8 repelling beads joined by 8 springs

Classical beads a to h move in three dimensions. Each of the springs ab, bc, bh, cd, de, ef, eg, gh has the energy r²/2, and each of the 28 pairs of beads adds 1/r, r being their distance. Springs can cross. Enclose the lowest energy E₀.

Bounds are rounded outwards (lower ones down, upper ones up), the best c down, and energies in other dimensions up. Gaps come from the printed bounds.

For any w > 0, 1/r ≥ m(w) − wr²/2 with m = (3/2)w^(1/3), and equality at w = 1/r³. Giving each pair a weight w leaves Σ m(w) plus a quadratic form in the positions, with the matrix Ω = L − L(w), where L is the springs' graph Laplacian and L(w) that of the weights. So Ω ⪰ 0 proves E₀ ≥ Σ m(w).

Equal weights. The degrees are 1, 3, 2, 2, 3, 1, 2, 2, and det(λ − L) = λ(λ − 1)²(λ − 2)(λ − 3)(λ − 4)(λ² − 5λ + 2). Its lowest nonzero root, 0.4384, must cover the eigenvalue 8w of L(w), so w = 0.0548 and E₀ ≥ 15.95.

Paths. There are 8, 10, 7, 2, 1 pairs at graph distances D = 1, 2, 3, 4, 5. Try w = c/D³. By Cauchy–Schwarz a pair's r² is at most D times the sum of r² along a shortest path, so it loads each spring there by c/D², shared equally among such paths. The loads, divided by c, are
bc bh de eg: 1 + 3/4 + (5/2)/9 + 1/16 + (1/2)/25 = 2.1103
cd gh: 1 + 2/4 + (7/2)/9 + 1/16 + (1/2)/25 = 1.9714
ab ef: 1 + 2/4 + 2/9 + 1/16 + 1/25 = 1.8247
Loads up to 1 keep Ω ⪰ 0, so c ≈ 0.4739. The unrounded c gives m ≈ 1.16944, 0.58472, 0.38981, 0.29236, 0.23389 and E₀ ≥ 18.75. Testing Ω directly allows c = 0.5523, for 19.73.

Free weights. E is convex in the Gram matrix of the beads, so its minimum in 7 dimensions is easy to find, and its unrounded distances give the best w, here rounded down.
pairs | D | r | w | m
ab ef | 1 | 1.229 | 0.538 | 1.21998
bc bh de eg | 1 | 1.336 | 0.419 | 1.12244
cd gh | 1 | 1.290 | 0.466 | 1.16293
ac ah df fg | 2 | 2.346 | 0.0774 | 0.63925
bd bg ce eh | 2 | 2.401 | 0.0722 | 0.62460
ch dg | 2 | 1.980 | 0.128 | 0.75595
ad ag cf fh | 3 | 3.557 | 0.0222 | 0.42158
be | 3 | 3.084 | 0.034 | 0.48594
cg dh | 3 | 2.363 | 0.0757 | 0.63454
ae bf | 4 | 4.314 | 0.0124 | 0.34719
af | 5 | 5.543 | 0.00587 | 0.27059
Ω has the diagonal 0.245, 1.433, 0.74, 0.74, 1.433, 0.245, 0.74, 0.74, and exact elimination finds only the positive pivots 0.245, 0.560, 0.378, 0.172, 0.171, 0.007, 0.005. So E₀ ≥ 20.2291. Weights of 14 digits (<0.01 s) give 20.237202, and with the best of 150 descents in 3D,
20.237202 ≤ E₀ ≤ 20.237203.

Relative to the upper bound, the gap is 21% with equal weights, 7.3% with paths, 2.5% with the best c and under 0.0001% with free weights. The relaxed optimum spans 2 dimensions (numerically), with Σx² = 21.8, 3.92 along its principal axes. In a ground state the form ½ Σ Ω_ij x_i·x_j of the 14-digit weights can't exceed their gap, 1×10⁻⁶. Past its lowest 3, the eigenvalues of that Ω exceed 0.16, so the squared distances from a plane sum to at most 2×10⁻⁵. In 1D the best found is 22.967.